Glauber dynamics of the hard-core gas on the cubic lattice with a site on every edge

Every site of the cubic lattice with a site on every edge (each corner site has 6 neighbours; each edge site has 2 neighbours) has a particle (●) or none (○). A configuration's weight has a factor 0 per bond with both ends occupied, 1/2 per particle on corner sites and 1/3 per particle on edge sites. At rate 1 each site is redrawn given the rest. Bound the generator's least nonzero decay rate Δ, for all large periodic systems whose sides are multiples of 6 cells.

All bounds and ranges are rounded outwards (lower limits down, upper ones up). The percentage width comes from the printed bounds.

Dobrushin's bound. A one-site difference between two coupled copies heals at rate 1. It spreads to a neighbour no faster than its influence, the total variation by which it changes that neighbour's law. So Δ ≥ 1 − Σ influence. Throughout, outside neighbours are treated as independent, even if shared or adjacent, which only adds cases. A site's law, as one neighbour (the partner) changes, with one row for each value of its odds:
other neighbours | odds ●:○ without the partner | P(●) if the partner is ●, ○ | influence
corner site:
●●●●● | 0:1 | 0, 0 | 0
○○○○○ | 1:2 | 0, 1/3 | 1/3
edge site:
● | 0:1 | 0, 0 | 0
○ | 1:3 | 0, 1/4 | 1/4
Here weighting corner and edge sites 3:2 multiplies each term by the neighbour's weight over the site's, and 1 − max(4·1/4, 3·1/3) is 0, so it fails.

Pairs. Minus the generator is a sum H of projectors hₓ = 1 − (conditional average over site x), which commute unless adjacent, so H² ≥ H + Σ{h,h′} over bonds. Also {h,h′} ≥ −c(th + h′/t) for any t > 0, with c the two sites' maximal correlation given the rest. The largest distinct values:
their odds without each other | joint weights | c²
1:2, 1:3 | [[0,3], [2,6]] | 6²/(3·8·2·9) = 1/12
So c ≤ 0.2887. Then weighting corner and edge sites 7:4 multiplies each term by the neighbour's weight over the site's, and 1 − max((24/7)·0.2887, (7/2)·0.2887) is about −0.010, so it fails.

Clusters. A semidefinite program shares the products in H² among the bonds and the connected sets of k sites, so that each set's Σb{h,h′} + Σah is ≥ 0 for every boundary. Then Δ ≥ 1 − Σa, summed over the sets that contain a site.
k | shapes | boundary cases | Δ ≥ (each a constant) | Δ ≥ (each a depends on the neighbours) | unknowns in the latter | seconds
2 | 1 | 3 | none | none | 2 | 0.01
3 | 2 | 11 | 0.158 | 0.158 | 10 | 0.03
4 | 2 | 18 | 0.220 | 0.220 | 16 | 0.06
5 | 4 | 40 | 0.285 | 0.285 | 35 | 0.3
Without the positive products of non-neighbours, k = 5 gives 0.0784.

Upper bound. Δ ≤ ⟨H²⟩/⟨H⟩ for any test function. Take Σεₓuₓ, with u = 1, 0 on ●, ○ and ε alternating in sign, of size 2:1 on corner and edge sites. With dₓ = hₓuₓ, the ratio is 1 + 2Σ_bonds Re(ε*ε′)⟨dd′⟩/Σ_sites |ε|²⟨d²⟩. Each average lies between its extremes over all boundary conditions of a surrounding patch:
patch | ⟨d²⟩ corner | ⟨d²⟩ edge | ⟨dd′⟩ | Δ ≤
8 sites (0.02 s) | 0.054 to 0.194 | 0.096 to 0.173 | 0.0098 to 0.0455 | 0.819
10 sites (0.02 s) | 0.054 to 0.144 | 0.096 to 0.173 | 0.0098 to 0.0455 | 0.786
14 sites (0.04 s) | 0.0544 to 0.087 | 0.102 to 0.158 | 0.0098 to 0.0358 | 0.714
20 sites (0.5 s) | 0.0558 to 0.087 | 0.13 to 0.158 | 0.0108 to 0.0185 | 0.685
Per cell, the last is 1 + (−24·0.0108)/(4·0.087 + 3·0.158). So 0.285 ≤ Δ ≤ 0.685, a width of 58% of the upper bound.